Cutting planes from counting electrons and coupling spins: 7 electrons in 6 orbitals of the ketenyl radical with its C2–C1–H angle at 165°

The ketenyl radical (C₂HO, SMILES [CH]=C=O, with its heavy atoms numbered from the left), with its C2–C1–H angle set to 165°. It lies in the xy plane. Bond lengths in Å: C1–C2 1.25; C2–O 1.18; C1–H 1.05. We keep 7 electrons in 6 delocalized ROHF/cc-pVDZ orbitals of the doublet, named by their main parts, and freeze the other 14. Filled in the mean field: 1 = σ(C1–H), 2 = p(O) + π(C1–C2), 3 = p(O) − π(C1–C2). Half filled: 4 = pz(C1) + pz(C2) − pz(O). Empty: 5 = π*(C1–C2–O), 6 = σ*(C1–H).

H = Σ h_pq E_pq + ½ Σ (pq|rs)(E_pq E_rs − δ_qr E_ps), where E_pq = a_p†a_q + b_p†b_q, and a and b annihilate up and down electrons. Our bounds are for this finite model, defined by these rounded integrals, with h_pq = h_qp, (pq|rs) = (qp|rs) = (rs|pq) and all others zero. Repulsion integrals under 12 were replaced by their mean field. All energies are in millihartree.
h11 = −3065, h22 = −2608, h33 = −2596, h44 = −2689, h55 = −2313, h66 = −2044, h12 = 14, h15 = 39, h16 = −304, h23 = 134, h25 = 26, h26 = 15, h35 = 136, h36 = 20, h56 = −16
(11|11) = 707, (11|22) = 222, (11|33) = 382, (11|44) = 414, (11|55) = 361, (11|66) = 649, (22|22) = 554, (22|33) = 381, (22|44) = 334, (22|55) = 432, (22|66) = 225, (33|33) = 431, (33|44) = 405, (33|55) = 422, (33|66) = 369, (44|44) = 459, (44|55) = 401, (44|66) = 398, (55|55) = 494, (55|66) = 353, (66|66) = 656
(13|13) = 28, (14|14) = 32, (15|15) = 31, (16|16) = 146, (23|23) = 116, (25|25) = 86, (34|34) = 18, (35|35) = 106, (36|36) = 18, (46|46) = 18, (56|56) = 34
(11|12) = −14, (11|15) = 15, (11|16) = 26, (11|23) = −85, (11|25) = 12, (11|35) = −122, (11|36) = −18, (11|56) = −58, (22|16) = 33, (22|23) = 110, (22|25) = 22, (22|35) = 107, (22|36) = 15, (22|56) = 51, (33|15) = −19, (33|16) = 76, (33|23) = −26, (33|35) = −30, (33|56) = 16, (44|15) = −16, (44|16) = 86, (44|23) = −48, (44|35) = −42, (44|36) = −14, (55|15) = −26, (55|16) = 62, (55|23) = −26, (55|25) = −45, (55|26) = −13, (55|35) = 17, (55|56) = 31, (66|13) = −13, (66|15) = 25, (66|23) = −79, (66|35) = −107, (66|36) = −21, (66|56) = −55
(13|15) = −25, (13|36) = 16, (13|56) = −14, (14|46) = 20, (15|16) = −28, (15|36) = −12, (16|23) = −23, (16|35) = −31, (16|36) = −15, (16|56) = 26, (23|25) = 59, (23|35) = 72, (23|36) = 15, (25|26) = 16, (25|35) = −12, (25|56) = −16, (35|36) = 14, (35|56) = 33

How far can a lower bound on the energy E of the lowest doublet be raised by linear inequalities that can be derived by hand, with no new matrix conditions? The variational 2-RDM (two-electron reduced density matrix) lower bound, or bootstrap, is a semidefinite program. Its unknowns are the one- and two-body moments (expectation values), and it minimizes ⟨H⟩ under conditions that the true state meets. The moments that it finds, the minimizer, need not be those of any state. They can be taken real, and averaged over spin rotations and the changes of orbitals' signs that leave H unchanged. For an open shell, averaging over rotations makes the program smaller but the bound weaker. We start with the sum rules ⟨N⟩ = 7, ⟨E_pq N⟩ = 7⟨E_pq⟩ and ⟨S²⟩ = ¾, and with ⟨O†O⟩ ≥ 0 for every O that removes two electrons (the P condition), adds two (Q) or moves one (G). At each step we try several further conditions, and keep the cheapest that gains at least half as much as the best.

For orbital 1, say, n1 = E11, m1 = 2 − n1, q1 = n1 − 1, S1 is its spin, and z1, s1 and d1 project on zero, single and double occupation. A configuration lists the number of electrons in each orbital. The upper bound comes from a truncated configuration-interaction (CI) trial state, here CISD (up to two electrons moved from 222100), at −11660.968. Its main configurations, with their weights rounded down, are 222100 97.2%, 220120 1.3%, 022102 0.53%, 202120 0.32%, 121111 0.11%, 122101 0.08%. We build several such states with the help of full CI, which is affordable here, and pick one with a small error. Full CI also guides the search, by showing how much is left to gain. Numbers are computed in floating point unless they are called proved. Proved bounds are rounded outwards. Unproved energies and gains can be off by 1 in their last digit, as we round them so that they add up. Working uses the printed numbers, an expectation value given without working uses the unrounded moments, and a 0 may be a small number rounded.

Step 1. P, Q and G give −11670.308, which leaves a gap of 9.340. We show a few of the moments, rounded, in units of 10⁻⁴. We mostly pick ones that differ a lot from the trial state's, or that a test below depends on.
moment | meaning | trial state | minimizer
d5 | π*(C1–C2–O) doubly occupied | 182 | 233
q4 | excess electrons in orbital 4 | 0 | 3021
s4 | orbital 4 singly occupied | 10000 | 6956
m3q4 | holes in orbital 3 times excess electrons in orbital 4 | 0 | 2998
S3·S4 | spin correlation of orbital 3 and orbital 4 | 1 | 61
S3·S5 | spin correlation of orbital 3 and π*(C1–C2–O) | −5 | −85
E52 | an electron from orbital 2 to π*(C1–C2–O) | −279 | −587
Against the trial state, the minimizer changes the terms of H that move no electrons by +22.70. Among the others, it saves most on moving an electron from orbital 2 to π*(C1–C2–O) (−12.80), then a pair from orbital 2 to π*(C1–C2–O) (−4.17).

To find the numbered tests, we scan thousands of simple inequalities at the minimizer, and pick a few that it breaks, favouring short ones with a large estimated gain.

(1) The spin of orbital 3 can couple to π*(C1–C2–O) only while that holds one electron, and S3·S5 is −¾ in a singlet and ¼ in a triplet. So S3·S5 ≥ −¾ s5.
⟨¾ s5 + S3·S5⟩ = ¾(43) + (−85) ≈ −53, which is impossible. The trial state gives 16.6. Mixing in 53/69.6 ≈ 76% of the trial state would repair it, so alone it can close at most that much of the gap.

(2) While orbital 4 holds one electron, the other orbitals have spin 0 or 1, to make ½ in all. Then S4·S = ½(S² + S4² − (S − S4)²) is ¾ or −¼. So S4·S ≤ ¾ s4.
⟨S4·S⟩ = ⟨¾ s4 + S1·S4 + S2·S4 + S3·S4 + S4·S5 + S4·S6⟩ = ¾(6956) + 11 + 1 + 61 + 48 + 3 = 5341
⟨¾ s4 − S4·S⟩ = ¾(6956) − 5341 = −124, which is impossible. The trial state gives 9.

(3) An odd number of electrons in orbitals 2, 3, 4 and 5 leaves a net spin. With Y = m2 + m3 − q4 − n5 and T = S2 + S3 − S4 + S5, Y + 2Tz is odd, so its square is at least 1, and averaging over rotations gives 3Y² + 4T² ≥ 3.
⟨Y²⟩ = ⟨1 + m2 + m3 + n5 + 2 z2 + 2 z3 − s4 + 2 d5 + 2 m2m3 − 2 m2q4 − 2 m2n5 − 2 m3q4 − 2 m3n5 + 2 q4n5⟩ = 10000 + 291 + 3246 + 509 + 2(115) + 2(123) − 6956 + 2(233) + 2(301) − 2(287) − 2(517) − 2(2998) − 2(789) + 2(284) = 20
⟨T²⟩ = ⟨¾ s2 + ¾ s3 + ¾ s4 + ¾ s5 + 2 S2·S3 − 2 S2·S4 + 2 S2·S5 − 2 S3·S4 + 2 S3·S5 − 2 S4·S5⟩ = ¾(61) + ¾(2999) + ¾(6956) + ¾(43) + 2(3) − 2(1) + 2(−24) − 2(61) + 2(−85) − 2(48) ≈ 7112
⟨3Y² + 4T² − 3⟩ = 3(20) + 4(7112) − 30000 = −1492, which is impossible. The trial state gives 153.

A triangle inequality says that the probabilities of an occupation pattern on three spin orbitals and of its opposite have a nonnegative sum.
A condition's cost is its number of Lagrange multipliers: one for an equation or inequality, and r(r + 1)/2 for each spin block with r rows, which makes 2034 for P, Q and G. Its gain is the rise in the bound when we add it and solve again.
condition | cost | gain
(1) alone | 1 | 0.262
(2) alone | 1 | 0.627
(3) alone | 1 | 0.510
(2) for every choice of orbitals | 6 | 0.803
(1) for every choice of orbitals | 30 | 0.348
all triangle inequalities | 440 | 0.707
We keep (2) alone, and the gap falls to 8.713.

Step 2.
moment | meaning | trial state | minimizer
d5 | π*(C1–C2–O) doubly occupied | 182 | 236
s4 | orbital 4 singly occupied | 10000 | 7467
m2m3 | holes in orbital 2 times holes in orbital 3 | 7 | 306
m2n5 | holes in orbital 2 times electrons in π*(C1–C2–O) | 154 | 499
E52 | an electron from orbital 2 to π*(C1–C2–O) | −279 | −543

(4) The spin of π*(C1–C2–O) can't pair fully with orbitals 2, 3 and 4 at once. They have spin j ≤ 3/2, and its product with a spin ½ is at least −(j + 1)/2. So S5·(S2 + S3 + S4) ≥ −(5/4) s5.
⟨(5/4) s5 + S2·S5 + S3·S5 + S4·S5⟩ = (5/4)(33) + (−22) + (−35) + (−50) ≈ −66, which is impossible. The trial state gives 27.1. So alone it can close at most 66/93.1 ≈ 71% of the gap.

(5) X = m2 + m3 − n5, or 4 less the electrons in orbitals 2, 3 and 5, takes integer values, so X² ≥ X.
⟨X⟩ = ⟨m2 + m3 − n5⟩ = 280 + 2746 − 506 = 2520
⟨X²⟩ = ⟨m2 + m3 + n5 + 2 z2 + 2 z3 + 2 d5 + 2 m2m3 − 2 m2n5 − 2 m3n5⟩ = 280 + 2746 + 506 + 2(106) + 2(126) + 2(236) + 2(306) − 2(499) − 2(828) = 2426
⟨½X(X − 1)⟩ = ½(2426) − ½(2520) = −47, which is impossible. The trial state gives 13.8. So alone it can close at most 47/60.8 ≈ 77% of the gap.

(6) An orbital that is empty or doubly occupied acts as a spin ½ (Anderson's pseudospin), which adding a pair flips. W = ¼[(n2 − 1)(n3 − 1) + (E23² + E32²)] is a product of the pseudospins of orbitals 2 and 3. It is ¼ or −¾ if neither is singly occupied, and otherwise 0. So W ≤ ¼(1 − s3).
⟨¼(1 − s3) − W⟩ = ⟨¼ m2 + ½ z3 − ¼ m2m3 − ½ E32²⟩ = ¼(280) + ½(126) − ¼(306) − ½(154) = −20.5, which is impossible. The trial state gives 20.2. So alone it can close at most 20.5/40.7 ≈ 50% of the gap.

condition | cost | gain
(4) alone | 1 | 0.116
(5) alone | 1 | 0.057
(6) alone | 1 | 0.048
(3) alone | 1 | 0.002
(4), (5) and (6) | 3 | 0.213
(5) for every choice of orbitals | 20 | 0.057
(6) for every choice of orbitals | 30 | 0.048
all triangle inequalities | 440 | 0.274
The last addition has cut the gain of (3) from 0.510 to 0.002. We keep (4), (5) and (6), and the gap falls to 8.500.

Step 3.
moment | meaning | trial state | minimizer
d6 | σ*(C1–H) doubly occupied | 55 | 96
s4 | orbital 4 singly occupied | 10000 | 7507
z2 | orbital 2 empty | 35 | 111
m3q4 | holes in orbital 3 times excess electrons in orbital 4 | 0 | 2475
E52 | an electron from orbital 2 to π*(C1–C2–O) | −279 | −548

(7) An odd number of electrons in orbitals 2, 3, 4 and 5 leaves a net spin. With Y = m2 + m3 − q4 − n5 and T = S2 − S3 + S4 − S5, Y + 2Tz is odd, so 3Y² + 4T² ≥ 3.
⟨Y²⟩ = ⟨1 + m2 + m3 + n5 + 2 z2 + 2 z3 − s4 + 2 d5 + 2 m2m3 − 2 m2q4 − 2 m2n5 − 2 m3q4 − 2 m3n5 + 2 q4n5⟩ = 10000 + 287 + 2680 + 492 + 2(111) + 2(138) − 7507 + 2(228) + 2(301) − 2(283) − 2(503) − 2(2475) − 2(766) + 2(285) = 24
⟨T²⟩ = ⟨¾ s2 + ¾ s3 + ¾ s4 + ¾ s5 − 2 S2·S3 + 2 S2·S4 − 2 S2·S5 − 2 S3·S4 + 2 S3·S5 − 2 S4·S5⟩ = ¾(65) + ¾(2404) + ¾(7507) + ¾(36) − 2(32) + 2(0) − 2(−21) − 2(36) + 2(−34) − 2(9) = 7329
⟨3Y² + 4T² − 3⟩ = 3(24) + 4(7329) − 30000 = −612, which is impossible. The trial state gives 298. So alone it can close at most 612/910 ≈ 67% of the gap.

(8) W = S4·S6 − S2·S6 vanishes unless σ*(C1–H) has an unpaired electron. If only orbital 4 has one too, W ≥ −¾, and if only 2 has, W ≥ −¼. If both have, W is 0 in the quartet and ±½√3 in the doublets. So, rounding down, W ≥ −⅞ s6.
⟨⅞ s6 + S4·S6 − S2·S6⟩ = ⅞(8) + (−30) − 6 = −29, which is impossible. The trial state gives 22.3. So alone it can close at most 29/51.3 ≈ 57% of the gap.

(9) The spin of orbital 3 can couple to orbital 2 only while that holds one electron. So S2·S3 ≤ ¼ s2.
⟨¼ s2 − S2·S3⟩ = ¼(65) − 32 = −15.75, which is impossible. The trial state gives 8.7. So alone it can close at most 15.75/24.45 ≈ 64% of the gap.

condition | cost | gain
(7) alone | 1 | 0.163
(8) alone | 1 | 0.122
(9) alone | 1 | 0.068
(3) alone | 1 | 0.108
(7), (8) and (9) | 3 | 0.228
(9) for every choice of orbitals | 30 | 0.120
(8) for every choice of orbitals | 120 | 0.128
all triangle inequalities | 440 | 0.234
The last addition has raised the gain of (3) from 0.002 to 0.108. We keep (7) alone, and the gap falls to 8.337.

Step 4.
moment | meaning | trial state | minimizer
d5 | π*(C1–C2–O) doubly occupied | 182 | 229
q4 | excess electrons in orbital 4 | 0 | 2538
s4 | orbital 4 singly occupied | 10000 | 7442
m2q4 | holes in orbital 2 times excess electrons in orbital 4 | 0 | 274
E52 | an electron from orbital 2 to π*(C1–C2–O) | −279 | −593
Against the trial state, the minimizer changes the terms of H that move no electrons by +20.03. Among the others, it saves most on moving an electron from orbital 2 to π*(C1–C2–O) (−8.64), then a pair from orbital 2 to π*(C1–C2–O) (−4.00), then two electrons from orbital 2 to orbital 3 and π*(C1–C2–O) (−3.02).

(10) An odd number of electrons in orbitals 1, 2, 4 and 6 leaves a net spin. With Y = m1 + m2 − q4 − n6 and T = S1 + S2 − S4 − S6, Y + 2Tz is odd, so 3Y² + 4T² ≥ 3.
⟨Y²⟩ = ⟨1 + m1 + m2 + n6 + 2 z1 + 2 z2 − s4 + 2 d6 + 2 m1m2 − 2 m1q4 − 2 m1n6 − 2 m2q4 − 2 m2n6 + 2 q4n6⟩ = 10000 + 195 + 281 + 199 + 2(95) + 2(107) − 7442 + 2(96) + 2(65) − 2(11) − 2(377) − 2(274) − 2(101) + 2(−9) = 2415
⟨T²⟩ = ⟨¾ s1 + ¾ s2 + ¾ s4 + ¾ s6 + 2 S1·S2 − 2 S1·S4 − 2 S1·S6 − 2 S2·S4 − 2 S2·S6 + 2 S4·S6⟩ = ¾(4) + ¾(67) + ¾(7442) + ¾(7) + 2(1) − 2(2) − 2(1) − 2(1) − 2(5) + 2(−12) = 5600
⟨3Y² + 4T² − 3⟩ = 3(2415) + 4(5600) − 30000 = −355, which is impossible. The trial state gives 699. So alone it can close at most 355/1054 ≈ 34% of the gap.

(11) While π*(C1–C2–O) holds one electron, the other orbitals have spin 0 or 1, to make ½ in all. Then S5·S = ½(S² + S5² − (S − S5)²) is ¾ or −¼. So S5·S ≥ −¼ s5.
⟨S5·S⟩ = ⟨¾ s5 + S1·S5 + S2·S5 + S3·S5 + S4·S5 + S5·S6⟩ = ¾(49) + (−1) + (−25) + (−22) + (−14) + (−6) ≈ −31
⟨¼ s5 + S5·S⟩ = ¼(49) + (−31) = −18.75, which is impossible. The trial state gives 6.9. So alone it can close at most 18.75/25.65 ≈ 73% of the gap.

condition | cost | gain
(10) alone | 1 | 0.113
(11) alone | 1 | 0.066
(10) and (11) | 2 | 0.177
(11) for every choice of orbitals | 6 | 0.067
(8) for every choice of orbitals | 120 | 0.031
all triangle inequalities | 440 | 0.091
We keep (10) alone, and the gap falls to 8.224.

One more scan finds no promising inequality that differs much from the earlier tests, so we stop.

Erdahl's T1 condition is ⟨O†O + OO†⟩ ≥ 0 for any sum O of products of three annihilators. The three-body terms cancel. T2 is like T1, but for products of a creator followed by two annihilators. T2′ extends T2 by letting each of its two squares add its own single annihilators, on any of the same orbitals, to O.
These four additions cost 6, and close 12% of the gap. Leaving out each addition in turn would lose 0.275, 0.314, 0.219 and 0.113. For comparison, P, Q and G would leave 2.122 with all of T1 at a cost of 2695, or 0.526 with all of T2′ at a cost of 30201. On top of all of T2′, our inequalities would add next to nothing.

For the member of the multiplet with Sz = S, which S₊ annihilates, instead of the average over rotations, P, Q and G alone would cost 5772 and leave an energy gap of 3.737.

For the conditions that we kept, the Lagrange multipliers write H as a constant plus terms with nonnegative expectation values (a sum-of-squares certificate, too long to print). Rounding them and the trial state, checking in exact arithmetic and rounding the result outwards proves −11669.192 ≤ E ≤ −11660.967.
Evaluating the certificate in the trial state shows where the remaining gap is, rounded so as to add up: 1.219 in P, 1.081 in Q, 5.062 in G, 0.064 in (2), 0.223 in (4), (5) and (6), 0.159 in (7) and 0.416 in (10). Full CI gives −11661.447, so 0.479 of the gap is the trial state's own error.